Klein–Gordon levels of a spinless particle in an inverse square root, from both sides

In the continuum in three dimensions (ħ = c = 1, unit mass), (E − V)²ψ = (1 − ∇²)ψ with V = −1.2/√r. Bound the lowest positive E for ℓ = 0, ℓ = 1 and ℓ = 2. Errors are relative to the binding energy 1 − E.

Bounds are rounded outwards (lower ones down, upper ones up). Errors come from the printed numbers.

In each sector, and for any φ(r), completing a square gives 1 − ∇² ≥ M = 1 + φ′ + (2ℓ + 2)φ/r − φ². A solution needs (E − V)² ≥ M somewhere, and V ≤ 0, so E ≥ inf L with L = V + √M. From above, a trial energy E < 1 is at or above the level once ⟨(E − V)²⟩ ≥ 1 + ⟨p²⟩ in some state, so any reduced radial function u gives E ≤ ⟨V⟩ + √(1 + ⟨p²⟩ − ⟨V²⟩ + ⟨V⟩²). From a simple start, and with coefficients from convex optimization, each step adds the term that does best and can be rounded and proved in interval arithmetic, with near ties going to the shorter formula. A few of the others, picked by rank, are compared with it, using unrounded and uncertified optima. The tables give L at a few radii, the lower bound's error, and the time to round and prove it. Errors are measured from the middle of a validated node count's interval.

Take ℓ = 0.
1. With φ = 0.85, M = 1.7/r + 0.2775 and L ≥ 0.206, tightest at r ≈ 1.1.
2. Adding r/(1 + r) removes 94% of the error. That gain would be 93% as large with 1/(2 + r) and 60% with r/√(25 + r²). With φ = 0.775 + 0.13r/(1 + r), M = 1.55/r + 0.399375 + 0.39/(1 + r) − 0.2015r/(1 + r) − 0.13r/(1 + r)² − 0.0169r²/(1 + r)² and L ≥ 0.21616, tightest at r ≈ 1.8.
3. Adding r/(4 + r²) removes 66% of the error. That gain would be 89% as large with e^(−r) and 18% with r e^(−0.2r). With φ = 0.7739 + 0.147r/(1 + r) − 0.0362r/(4 + r²), φ′ + 2φ/r = 1.5478/r + 0.147(3 + 2r)/(1 + r)² − 0.0362(12 + r²)/(4 + r²)² and L ≥ 0.21662, tightest at r ≈ 0.45, 1.2 and 3.0.
4. Adding r/√(0.04 + r²) removes 66% of the error. That gain would be 87% as large with r/(0.0025 + r²) and 13% with r e^(−0.2r). With φ = 0.756 + 0.1474r/(1 + r) − 0.037r/(4 + r²) + 0.01763r/√(0.04 + r²), φ′ + 2φ/r = 1.512/r + 0.1474(3 + 2r)/(1 + r)² − 0.037(12 + r²)/(4 + r²)² + 0.08815(3 + 50r²)/(1 + 25r²)^(3/2) and L ≥ 0.21678, tightest at r ≈ 0.27, 1.2 and 3.1.
A node count gives 0.2168611 < E < 0.2168612.
step | L(0.2) | L(0.62) | L(1.3) | L(2.4) | L(4) | error | time
1 | 0.279 | 0.214 | 0.207 | 0.218 | 0.238 | 1.4% | 10 ms
2 | 0.21883 | 0.21663 | 0.21639 | 0.21650 | 0.21979 | 0.090% | 70 ms
3 | 0.21927 | 0.21667 | 0.21663 | 0.21667 | 0.21681 | 0.031% | 0.2 s
4 | 0.216816 | 0.216912 | 0.216782 | 0.216830 | 0.216945 | 0.010% | 0.3 s
u = r e^(−0.85r) has ⟨p²⟩ = 0.7225, ⟨V⟩ = −9√170 √π/200 ≈ −1.039949 and ⟨V²⟩ = 1.224, so the root is about 1.256978 and E ≤ 0.21703 (0.022%). u = r^1.02 e^(−0.869r) has ⟨p²⟩ ≈ 0.7261163, ⟨V⟩ ≈ −1.0423889 and ⟨V²⟩ ≈ 1.2268235, so the root is about 1.2593123 and E ≤ 0.216924 (0.0080%). The Schrödinger level, near 0.2962 with its rest mass, is too high by about 10%.

Take ℓ = 1.
1. With φ = 0.63, M = 2.52/r + 0.6031 and L ≥ 0.5084, tightest at r ≈ 3.1.
2. Adding 1/(2 + r) removes 94% of the error. That gain would be 97% as large with r/√(25 + r²). With φ = 0.72 − 0.519/(2 + r), M = 2.88/r + 0.4816 − 2.076/(r(2 + r)) + 0.74736/(2 + r) + 0.249639/(2 + r)² and L ≥ 0.51647, tightest at r ≈ 0.97 and 3.6.
3. Adding e^(−0.5r) removes 80% of the error. That gain would be 93% as large with r/√(100 + r²). With φ = 0.761 − 0.84/(2 + r) + 0.1084e^(−0.5r), M = 3.044/r + 0.420879 − 3.36/(r(2 + r)) + 1.27848/(2 + r) + 0.4336e^(−0.5r)/r − 0.2191848e^(−0.5r) + 0.1344/(2 + r)² + 0.182112e^(−0.5r)/(2 + r) − 0.01175056e^(−r) and L ≥ 0.51692, tightest at r ≈ 3.3.
A node count gives 0.5170309 < E < 0.5170310.
step | L(0.9) | L(2.1) | L(3.5) | L(5.4) | L(8) | error | time
1 | 0.5798 | 0.5147 | 0.5088 | 0.5179 | 0.5339 | 1.8% | 10 ms
2 | 0.51655 | 0.51693 | 0.51648 | 0.51730 | 0.52066 | 0.12% | 60 ms
3 | 0.51702 | 0.51715 | 0.51693 | 0.51704 | 0.51695 | 0.023% | 0.1 s
u = r² e^(−0.63r) has ⟨p²⟩ = 0.3969, ⟨V⟩ = −63√14 √π/640 ≈ −0.652829 and ⟨V²⟩ = 0.4536, so the root is about 1.170250 and E ≤ 0.51743 (0.083%). u = r^2.16 e^(−0.678r) has ⟨p²⟩ ≈ 0.3948647, ⟨V⟩ ≈ −0.6531763 and ⟨V²⟩ ≈ 0.4520000, so the root is about 1.1702581 and E ≤ 0.517082 (0.011%).

Take ℓ = 2.
1. With φ = 0.54, M = 3.24/r + 0.7084 and L ≥ 0.6273, tightest at r ≈ 5.7.
2. Adding r/(5 + r) removes 98% of the error. That gain would be 97% as large with e^(−0.2r). With φ = 0.381 + 0.2791r/(5 + r), M = 2.286/r + 0.854839 + 1.9537/(5 + r) − 0.2126742r/(5 + r) − 0.2791r/(5 + r)² − 0.07789681r²/(5 + r)² and L ≥ 0.63275, tightest at r ≈ 3.5 and 7.7.
3. Adding r e^(−0.5r) removes 79% of the error. That gain would be 77% as large with e^(−0.2r). With φ = 0.359 + 0.31225r/(5 + r) + 0.0128r e^(−0.5r), φ′ + 6φ/r = 2.154/r + 0.31225(35 + 6r)/(5 + r)² + 0.0064(14 − r)e^(−0.5r) and L ≥ 0.632828, tightest at r ≈ 4.7 and 9.9.
A node count gives 0.6328482 < E < 0.6328483.
step | L(2) | L(4) | L(6) | L(8.6) | L(10) | error | time
1 | 0.6774 | 0.6322 | 0.6274 | 0.6325 | 0.6366 | 1.5% | 10 ms
2 | 0.63418 | 0.632771 | 0.632790 | 0.632771 | 0.632889 | 0.027% | 70 ms
3 | 0.633137 | 0.632832 | 0.632835 | 0.632835 | 0.632828 | 0.0055% | 0.2 s
u = r³ e^(−0.53r) has ⟨p²⟩ = 0.2809, ⟨V⟩ ≈ −0.493993 and ⟨V²⟩ = 0.2544, so the root is about 1.127177 and E ≤ 0.63319 (0.093%). u = r^3.34 e^(−0.594r) has ⟨p²⟩ ≈ 0.2853011, ⟨V⟩ ≈ −0.4966861 and ⟨V²⟩ ≈ 0.2560958, so the root is about 1.1295585 and E ≤ 0.632873 (0.0067%).

Without the node counts, the best bounds above put the steps from one of these levels to the next between 0.29999 and 0.30031, and between 0.11574 and 0.11596.